Weighted Anderson clusters for the spin-½ Heisenberg ladder with alternating rungs

Each cell n ∈ ℤ has spins aₙ, bₙ, cₙ and dₙ of length ½ (ħ = 1), and

H = Σₙ [aₙ·cₙ + bₙ·dₙ + cₙ·aₙ₊₁ + dₙ·bₙ₊₁ + 0.5 aₙ·bₙ + 0.25 cₙ·dₙ].

Bound the ground-state energy per cell, e, by sharing each coupling among its copies in a finite cluster, equally and then optimally.

Gaps and percentage ranges come from the printed, rounded bounds, and the ranges are rounded outwards (lower ends down, upper ends up).

If the translates of K add up to H, then e is at least K's lowest level. All bounds are verified and rounded outwards. On the consecutive sites b₁, c₁, d₁, a₂, b₂, c₂ (written b₁…c₂), equal shares give

K = a₂·c₂ + b₁·d₁ + c₁·a₂ + d₁·b₂ + (1/2) a₂·b₂ + (1/4) c₁·d₁.

The sectors of K begin at −1.900 for total spin 0 (5 multiplets), −2.091 for 1 (9), −0.631 for 2 (5) and 1.1875 for 3 (1). So e ≥ −2.091.

On b₁…d₂, equal shares give

K = a₂·c₂ + (1/2) (b₁·d₁ + b₂·d₂ + a₂·b₂) + c₁·a₂ + d₁·b₂ + (1/8) (c₁·d₁ + c₂·d₂).

The sectors of K begin at −2.0735 for total spin ½ (14 multiplets), −1.830 for 3/2 (14), −0.613 for 5/2 (6) and 1.1875 for 7/2 (1). So e ≥ −2.074.

The lowest multiplet has ⟨b₁·d₁⟩ = −0.457 and ⟨b₂·d₂⟩ = −0.445; ⟨c₁·d₁⟩ = −0.17 and ⟨c₂·d₂⟩ = −0.30. To first order, moving part of a positive coupling to a copy with a higher mean raises the level. Optimizing and rounding gives

K = a₂·c₂ + 0.5 b₁·d₁ + 0.5 b₂·d₂ + c₁·a₂ + d₁·b₂ + 0.5 a₂·b₂ + 0.25 c₁·d₁.

The sectors of K begin at −2.06501 for total spin ½, −1.862 for 3/2, −0.626 for 5/2 and 1.1875 for 7/2. So e ≥ −2.066. This cluster's −2.065 in the table below uses the shares before rounding.

Matrix-product states of bond dimension χ give e ≤ −1.512 (χ = 2), −1.827 (χ = 4), −1.859 (χ = 8), −1.872 (χ = 16) and −1.874 (χ = 32 to 48). For 12 of the 32 clusters tried, picked by their results, the table has the lower bound with equal shares, that level's total spin, and the bound with optimized shares. A gap is the distance to −1.874 as a fraction of |e| ≈ 1.874.

cluster | spins | states | equal shares | total spin | gap | optimized | gap | time
b₁…c₂ | 6 | 64 | −2.091 | 1 | 12% | −2.091 | 12% | 0.01 s
b₁…d₂ | 7 | 128 | −2.074 | ½ | 11% | −2.065 | 10% | 0.03 s
a₁…d₂ | 8 | 256 | −2.110 | 0 | 13% | −2.057 | 9.8% | 0.08 s
c₁…c₃ | 9 | 512 | −2.041 | ½ | 8.9% | −1.999 | 6.7% | 0.1 s
a₁…b₃ | 10 | 1024 | −2.083 | 0 | 11% | −1.961 | 4.6% | 0.2 s
b₁…c₃ | 10 | 1024 | −2.014 | 1 | 7.5% | −1.954 | 4.3% | 0.2 s
c₁…d₃ | 10 | 1024 | −2.051 | 0 | 9.4% | −1.953 | 4.2% | 0.1 s
d₁…a₄ | 10 | 1024 | −2.014 | 1 | 7.5% | −1.954 | 4.3% | 0.1 s
b₁…d₃ | 11 | 2048 | −2.001 | ½ | 6.8% | −1.944 | 3.7% | 0.1 s
a₁…d₃ | 12 | 4096 | −2.023 | 0 | 8.0% | −1.940 | 3.5% | 0.3 s
c₁…c₄ | 13 | 8192 | −1.984 | ½ | 5.9% | −1.925 | 2.7% | 0.5 s
b₁…c₄ | 14 | 16384 | −1.976 | 1 | 5.4% | −1.913 | 2.1% | 2 s

So −1.913 ≤ e ≤ −1.874. The lower bound comes from the row b₁…c₄, whose shares are listed below. Optimized, c₁…d₃ already beats the −1.976 of 14 spins with equal shares. On b₁…d₃ optimizing gains 0.057. With the rest kept equal, reweighting aₙ·cₙ, bₙ·dₙ, cₙ·aₙ₊₁ and dₙ·bₙ₊₁ alone recovers 65% of the unrounded gain; aₙ·bₙ alone, under 0.1%; cₙ·dₙ alone, 11% (separate gains need not add up).

On b₁…c₄, the rounded shares below, listed from left to right, prove e ≥ −1.913. At the optimum, some state of the lowest level gives all copies of a term one mean. The means are uncertified.

term | copies' means at equal shares | new shares | common mean at the optimum | trial state
aₙ·cₙ | −0.36, −0.44, −0.57 | 0.39, 0.5, 0.11 | −0.435 | −0.425
bₙ·dₙ | −0.61, −0.46, −0.36 | 0.1, 0.5, 0.4 | −0.440 | −0.425
cₙ·aₙ₊₁ | −0.57, −0.44, −0.35 | 0.17, 0.54, 0.29 | −0.441 | −0.425
dₙ·bₙ₊₁ | −0.33, −0.43, −0.57 | 0.32, 0.54, 0.14 | −0.438 | −0.425
aₙ·bₙ | −0.20, −0.22, −0.20 | 0.19, 0.28, 0.03 | −0.218 | −0.239
cₙ·dₙ | −0.15, −0.19, −0.17 | 0, 0.16, 0.09 | −0.196 | −0.221

The classical energy is −1.1875, so fluctuations deepen it by 57.8 to 61.1%. Linear spin-wave theory gives −1.8014, above [−1.913, −1.874].

With coupling J on cₙ·dₙ, the cluster b₁…d₂ has these rounded best shares. The upper bounds use χ ≤ 16.

J | equal-share bound | shares of bₙ·dₙ | cₙ·dₙ | e ≥ | e ≤
0.125 | −2.048 | 0.5, 0.5 | 0.15, −0.025 | −2.044 | −1.846
0.375 | −2.107 | 0.7, 0.3 | 0.4, −0.025 | −2.091 | −1.902
0.5 | −2.145 | 0.75, 0.25 | 0.5, 0 | −2.122 | −1.936
0.75 | −2.233 | 0.75, 0.25 | 0.75, 0 | −2.196 | −2.015